Ground state of a quantum graph with one independent loop and six Dirichlet ends

The wires are AB, AC, AD, DE, DG, EF, GH, GI, GJ, HK, HM, JL, LM, EO, JO, KO, KO, LO, MO of length 1. On each, the Hamiltonian is −d²/dx². At an end marked O, ψ = 0. At the vertices A to M, ψ is continuous and its outgoing slopes add up to zero. Bound the lowest level λ₁.

Bounds are rounded outwards (lower ones down, upper ones up), and the tabulated energies are rounded up. Gaps come from the printed bounds.

The total length is 19, and cutting AB, AC, AD, EF or GI would isolate a part from O, so rearrangement onto an interval with one free end gives λ₁ ≥ π²/1444 ≥ 0.00683.

The torsion function w solves −w″ = 1. Its vertex values, named after the vertices, obey Σ(own − neighbour's)/ℓ = Σℓ/2, summed over a vertex's wires, of lengths ℓ:

6A − 2B − 2C − 2D = 3
−2A + 2B = 1
−2A + 2C = 1
−2A + 6D − 2E − 2G = 3
−2D + 6E − 2F = 3
−2E + 2F = 1
−D + 4G − H − I − J = 2
−2G + 6H − 2K − 2M = 3
−2G + 2I = 1
−2G + 6J − 2L = 3
−2H + 6K = 3
−2J + 6L − 2M = 3
−2H − 2L + 6M = 3

So (A, B, C, D, E, F, G, H, I, J, K, L, M) = (6014, 6332, 6332, 4424, 2848, 3166, 3456, 2379, 3774, 1975, 1111, 1515, 1616)/636.

wire | ℓ | w, with x from the first end | maximum | ∫w | ∫w²
AB | 1 | 3007/318 + x − x²/2 | 9.956 at B | 9.789 | 95.85
AC | 1 | 3007/318 + x − x²/2 | 9.956 at C | 9.789 | 95.85
AD | 1 | 3007/318 − 2x − x²/2 | 9.456 at A | 8.289 | 69.23
DE | 1 | 1106/159 − 629x/318 − x²/2 | 6.956 at D | 5.800 | 34.16
DG | 1 | 1106/159 − 325x/318 − x²/2 | 6.956 at D | 6.278 | 39.61
EF | 1 | 712/159 + x − x²/2 | 4.978 at F | 4.811 | 23.17
GH | 1 | 288/53 − 253x/212 − x²/2 | 5.434 at G | 4.671 | 22.05
GI | 1 | 288/53 + x − x²/2 | 5.934 at I | 5.767 | 33.28
GJ | 1 | 288/53 − 1163x/636 − x²/2 | 5.434 at G | 4.353 | 19.40
HK | 1 | 793/212 − 475x/318 − x²/2 | 3.741 at H | 2.827 | 8.32
HM | 1 | 793/212 − 445x/636 − x²/2 | 3.741 at H | 3.224 | 10.52
JL | 1 | 1975/636 − 71x/318 − x²/2 | 3.105 at J | 2.827 | 8.04
LM | 1 | 505/212 + 419x/636 − x²/2 | 2.599 at x = 419/636 | 2.545 | 6.48
EO | 1 | 712/159 − 1265x/318 − x²/2 | 4.478 at E | 2.322 | 7.07
JO | 1 | 1975/636 − 1657x/636 − x²/2 | 3.105 at J | 1.636 | 3.48
KO | 1 | 1111/636 − 793x/636 − x²/2 | 1.747 at K | 0.957 | 1.17
KO | 1 | 1111/636 − 793x/636 − x²/2 | 1.747 at K | 0.957 | 1.17
LO | 1 | 505/212 − 399x/212 − x²/2 | 2.382 at L | 1.274 | 2.10
MO | 1 | 404/159 − 649x/318 − x²/2 | 2.541 at M | 1.354 | 2.37

For a positive function, the least value of −w″/w is a lower bound (Barta), so λ₁ ≥ 1/max w ≥ 0.1004. As a trial state, w gives λ₁ ≤ ∫w/∫w² ≈ 79.47/483.3, at most 0.1645.

Grounding one more vertex (ψ = 0 there) gives a lowest level of at most λ₂. The new torsion function peaks at 3.759 for A, 4.415 for B, 4.415 for C, 3 for D, 7.034 for E, 8.572 for F, 19/3 for G, 8.618 for H, 8.356 for I, 8.805 for J, 222/23 for K, 9.475 for L and 179/19 for M. With D grounded it has A = 5/2, B = 3, C = 3, E = 1, F = 3/2, G = 24/11, H = 9/4, I = 59/22, J = 79/44, K = 5/4, L = 75/44, M = 20/11 and peaks at B and at C, so Barta gives λ₂ ≥ 0.333.

With more digits, the energy of w is 79.472/483.34 ≈ 0.164423, and its variance is 19/483.34 − 0.164423² ≈ 0.012275. Temple's bound is 0.164423 − 0.012275/(0.333 − 0.164423), so λ₁ ≥ 0.0916, no better than Barta's 0.1004. Each further step solves −v″ = w and replaces w by v. The table gives its energy and variance, and Temple's bound both with λ₂ ≥ 0.333 and with λ₂ ≥ 0.484, which an exact count of levels proves.

step | upper | variance | lower, with 0.333 | with 0.484 | smaller gap/upper | time so far
1 | 0.1645 | 0.01228 | 0.0916 | 0.1260 | 23% | <1 ms
2 | 0.14742 | 0.000538 | 0.1445 | 0.1458 | 1.1% | 5 ms
3 | 0.146035 | 4.6×10⁻⁵ | 0.14578 | 0.14589 | 0.099% | 8 ms
4 | 0.1459111 | 4.15×10⁻⁶ | 0.145888 | 0.145898 | 0.0090% | 10 ms